Order of two Bloch levels at k = (1/2, 1/2, 1/2) in a face-centred orthorhombic lattice with space group Fddd

A particle in the infinite continuum has H = −∇² + V, with

V = C₁ − 0.8 C₂
C₁ = sin(x + y) sin z + cos(x − y) cos z
C₂ = cos(x + 3y) cos z + sin(x − 3y) sin z

The coordinates are the phases bᵢ·r of the conventional cell's reciprocal basis, so ∇² = ∂x² + 0.75∂y² + 1.25∂z², with energies in units of ħ²b₁²/2m. Reciprocal vectors G = (h, j, l) have integer entries that are all even or all odd, and |G|² = h² + 0.75j² + 1.25l².

At Bloch vector k = (1/2, 1/2, 1/2), sector A is even under (x, y, z) → (−x, −y, −z). Sector B is odd under (−x, −y, −z). Bound their lowest levels, E_A and E_B, and Δ = E_B − E_A.

Bounds are rounded outwards (lower ones down, upper ones up), and each term in a sum's upper bound is rounded up. Percentages, and bounds on Δ for this V, come from the printed numbers.

Term by term V ≥ −(1×2 + 0.8×2) = −3.6, and subdividing the cell proves V ≥ v = −2.55.

Sector A has symmetrized waves of kinetic energy 0.75, 2.25, 2.75, …, of which 16 are needed.

function | kinetic energy t | mean square
f₁ = cos(x/2 + y/2 + z/2) | 0.75 | 1/2
f₂ = cos(x/2 − 3y/2 + z/2) | 2.25 | 1/2
f₃ = cos(3x/2 − y/2 − z/2) | 2.75 | 1/2
f₄ = cos(x/2 + y/2 − 3z/2) | 3.25 | 1/2
f₅ = cos(3x/2 + 3y/2 − z/2) | 4.25 | 1/2
f₆ = cos(x/2 − 3y/2 − 3z/2) | 4.75 | 1/2
f₇ = cos(3x/2 − y/2 + 3z/2) | 5.25 | 1/2
f₈ = cos(x/2 + 5y/2 + z/2) | 5.25 | 1/2
f₉ = cos(3x/2 + 3y/2 + 3z/2) | 6.75 | 1/2
f₁₀ = cos(3x/2 − 5y/2 − z/2) | 7.25 | 1/2
f₁₁ = cos(x/2 + 5y/2 − 3z/2) | 7.75 | 1/2
f₁₂ = cos(3x/2 − 5y/2 + 3z/2) | 9.75 | 1/2
f₁₃ = cos(x/2 − 7y/2 + z/2) | 9.75 | 1/2
f₁₄ = cos(3x/2 + 7y/2 − z/2) | 11.75 | 1/2
f₁₅ = cos(x/2 − 7y/2 − 3z/2) | 12.25 | 1/2
f₁₆ = cos(3x/2 + 7y/2 + 3z/2) | 14.25 | 1/2

C₁f₁ = −(1/4) f₁ + (1/4) f₂ + (1/4) f₃ + (1/4) f₄ + (1/4) f₅ + (1/4) f₆ + (1/4) f₇ − (1/4) f₉
C₂f₁ = (1/4) f₈ + (1/4) f₁₀ + (1/4) f₁₁ − (1/4) f₁₂ − (1/4) f₁₃ + (1/4) f₁₄ + (1/4) f₁₅ + (1/4) f₁₆
Vf₁ = −0.25 f₁ + 0.25 f₂ + 0.25 f₃ + 0.25 f₄ + 0.25 f₅ + 0.25 f₆ + 0.25 f₇ − 0.2 f₈ − 0.25 f₉ − 0.2 f₁₀ − 0.2 f₁₁ + 0.2 f₁₂ + 0.2 f₁₃ − 0.2 f₁₄ − 0.2 f₁₅ − 0.2 f₁₆

So f₁ has energy θ = 0.75 − 0.25 = 0.5, and squared couplings (after normalization) w₂ = 0.25² = 0.0625, w₃ = 0.25² = 0.0625, w₄ = 0.25² = 0.0625, w₅ = 0.25² = 0.0625, w₆ = 0.25² = 0.0625, w₇ = 0.25² = 0.0625, w₈ = 0.2² = 0.04, w₉ = 0.25² = 0.0625, w₁₀ = 0.2² = 0.04, w₁₁ = 0.2² = 0.04, w₁₂ = 0.2² = 0.04, w₁₃ = 0.2² = 0.04, w₁₄ = 0.2² = 0.04, w₁₅ = 0.2² = 0.04 and w₁₆ = 0.2² = 0.04. W = V − v is nonnegative with mean 2.3 in f₁, so Cauchy–Schwarz gives W ≥ |Wf₁⟩⟨Wf₁|/⟨f₁, Wf₁⟩ (Aronszajn). This rank-one term lifts the lowest level of −∇² + v from −1.8 to at least E, for any E between that and the next level, −0.3, at which Σ w/(t + v − E) ≤ 2.3²/(E + 1.8) − 2.3. At E = −0.36 the left side is 0.0625/0.06 + 0.0625/0.56 + 0.0625/1.06 + 0.0625/2.06 + 0.0625/2.56 + 0.1025/3.06 + 0.0625/4.56 + 0.04/5.06 + 0.04/5.56 + 0.08/7.56 + 0.04/9.56 + 0.04/10.06 + 0.04/12.06 ≤ 1.042 + 0.112 + 0.059 + 0.031 + 0.025 + 0.034 + 0.014 + 0.008 + 0.008 + 0.011 + 0.005 + 0.004 + 0.004 = 1.357 and the right is at least 1.373, so E_A ≥ −0.36. V averages 0.2 in f₂, so f₁ + u f₂ has energy (0.5 + 0.5 u + 2.45 u²)/(1 + u²), and u = −0.13 gives E_A ≤ 0.47.

Sector B starts at t = 0.75, 2.25, 2.75, …, of which 16 are needed.

function | t | mean square
g₁ = sin(x/2 + y/2 + z/2) | 0.75 | 1/2
g₂ = sin(x/2 − 3y/2 + z/2) | 2.25 | 1/2
g₃ = sin(3x/2 − y/2 − z/2) | 2.75 | 1/2
g₄ = sin(x/2 + y/2 − 3z/2) | 3.25 | 1/2
g₅ = sin(3x/2 + 3y/2 − z/2) | 4.25 | 1/2
g₆ = sin(x/2 − 3y/2 − 3z/2) | 4.75 | 1/2
g₇ = sin(3x/2 − y/2 + 3z/2) | 5.25 | 1/2
g₈ = sin(x/2 + 5y/2 + z/2) | 5.25 | 1/2
g₉ = sin(3x/2 + 3y/2 + 3z/2) | 6.75 | 1/2
g₁₀ = sin(3x/2 − 5y/2 − z/2) | 7.25 | 1/2
g₁₁ = sin(x/2 + 5y/2 − 3z/2) | 7.75 | 1/2
g₁₂ = sin(3x/2 − 5y/2 + 3z/2) | 9.75 | 1/2
g₁₃ = sin(x/2 − 7y/2 + z/2) | 9.75 | 1/2
g₁₄ = sin(3x/2 + 7y/2 − z/2) | 11.75 | 1/2
g₁₅ = sin(x/2 − 7y/2 − 3z/2) | 12.25 | 1/2
g₁₆ = sin(3x/2 + 7y/2 + 3z/2) | 14.25 | 1/2

C₁g₁ = (1/4) g₁ − (1/4) g₂ + (1/4) g₃ − (1/4) g₄ + (1/4) g₅ − (1/4) g₆ + (1/4) g₇ − (1/4) g₉
C₂g₁ = −(1/4) g₈ + (1/4) g₁₀ − (1/4) g₁₁ − (1/4) g₁₂ + (1/4) g₁₃ + (1/4) g₁₄ − (1/4) g₁₅ + (1/4) g₁₆
Vg₁ = 0.25 g₁ − 0.25 g₂ + 0.25 g₃ − 0.25 g₄ + 0.25 g₅ − 0.25 g₆ + 0.25 g₇ + 0.2 g₈ − 0.25 g₉ − 0.2 g₁₀ + 0.2 g₁₁ + 0.2 g₁₂ − 0.2 g₁₃ − 0.2 g₁₄ + 0.2 g₁₅ − 0.2 g₁₆

Here θ = 0.75 + 0.25 = 1, and w₂ = 0.25² = 0.0625, w₃ = 0.25² = 0.0625, w₄ = 0.25² = 0.0625, w₅ = 0.25² = 0.0625, w₆ = 0.25² = 0.0625, w₇ = 0.25² = 0.0625, w₈ = 0.2² = 0.04, w₉ = 0.25² = 0.0625, w₁₀ = 0.2² = 0.04, w₁₁ = 0.2² = 0.04, w₁₂ = 0.2² = 0.04, w₁₃ = 0.2² = 0.04, w₁₄ = 0.2² = 0.04, w₁₅ = 0.2² = 0.04 and w₁₆ = 0.2² = 0.04. Now W has mean 2.8, and E = −0.33 lies between −1.8 and −0.3. The sum is 0.0625/0.03 + 0.0625/0.53 + 0.0625/1.03 + 0.0625/2.03 + 0.0625/2.53 + 0.1025/3.03 + 0.0625/4.53 + 0.04/5.03 + 0.04/5.53 + 0.08/7.53 + 0.04/9.53 + 0.04/10.03 + 0.04/12.03 ≤ 2.084 + 0.118 + 0.061 + 0.031 + 0.025 + 0.034 + 0.014 + 0.008 + 0.008 + 0.011 + 0.005 + 0.004 + 0.004 = 2.407, against 2.8²/1.47 − 2.8 ≥ 2.533, so E_B ≥ −0.33. V averages −0.2 in g₂, so g₁ + u g₂ has energy (1 − 0.5 u + 2.05 u²)/(1 + u²), and u = 0.23 gives E_B ≤ 0.95.

So far −0.8 ≤ Δ ≤ 1.31, which leaves the order open. Now let P project on a sector's n functions of least kinetic energy, listed above or not. Ritz's upper bound ignores the rest. Schur's lower bound keeps the couplings to them, but lowers V to −2.55 among them. Aronszajn's lowers W = V + 2.55 ≥ 0 to WP(PWP)⁻¹PW, and also bounds the second level, which Temple's inequality needs.

sector | n | Ritz (upper) | Schur | Aronszajn | Temple | (upper − best lower)/splitting | time
A | 1 | 0.50 | −0.41 | −0.36 | no bound | 193% | 4 ms
A | 3 | 0.45 | 0.18 | 0.20 | −1.73 | 56% | 5 ms
A | 8 | 0.369 | 0.302 | 0.305 | 0.155 | 14% | 5 ms
A | 18 | 0.331 | 0.318 | 0.318 | 0.264 | 2.9% | 7 ms
A | 40 | 0.32057 | 0.32027 | 0.32027 | 0.31765 | 0.067% | 11 ms
A | 89 | 0.320323 | 0.320301 | 0.320301 | 0.319990 | 0.0049% | 26 ms
A | 196 | 0.32030303 | 0.32030299 | 0.32030299 | 0.32030234 | 9.0×10⁻⁶% | 0.1 s
B | 1 | 1.00 | −0.36 | −0.33 | no bound | 298% | 4 ms
B | 3 | 0.90 | 0.36 | 0.43 | −4.69 | 105% | 7 ms
B | 8 | 0.810 | 0.748 | 0.750 | 0.455 | 13% | 5 ms
B | 18 | 0.782 | 0.763 | 0.764 | 0.621 | 4.0% | 6 ms
B | 40 | 0.76760 | 0.76685 | 0.76687 | 0.75631 | 0.16% | 10 ms
B | 89 | 0.766963 | 0.766950 | 0.766950 | 0.766587 | 0.0029% | 22 ms
B | 196 | 0.76695122 | 0.76695117 | 0.76695117 | 0.76694959 | 1.1×10⁻⁵% | 84 ms

Hence 0.44664814 ≤ Δ ≤ 0.44664823, and A is lower. Among all the levels at this k (uncertified), E_A is band 1 and E_B is band 2.

First-order perturbation theory gives Δ = 0.5. Second order gives 0.5 − 0.0625/1.5 − 0.0625/2 − 0.0625/2.5 − 0.0625/3.5 − 0.0625/4 − 0.1025/4.5 − 0.0625/6 − 0.04/6.5 − 0.04/7 − 0.08/9 − 0.04/11 − 0.04/11.5 − 0.04/13.5 ≈ 0.3046 for A, which is provably too low, by about 3.5% of |Δ|. For B it gives 1 − 0.0625/1.5 − 0.0625/2 − 0.0625/2.5 − 0.0625/3.5 − 0.0625/4 − 0.1025/4.5 − 0.0625/6 − 0.04/6.5 − 0.04/7 − 0.08/9 − 0.04/11 − 0.04/11.5 − 0.04/13.5 ≈ 0.8046, which is provably too high, by about 8.4% of |Δ|.

By Hellmann–Feynman, ⟨C⟩ is a level's slope in that term's amplitude. The means in the converged states are uncertified, and the last column is proved.

term | mean in f₁ | in state A | in g₁ | in state B | Δ without the term
C₁ | −1/4 | −0.51 | 1/4 | −0.18 | [−0.000001, 0.000001]
C₂ | 0 | 0.11 | 0 | 0.12 | [0.444, 0.445]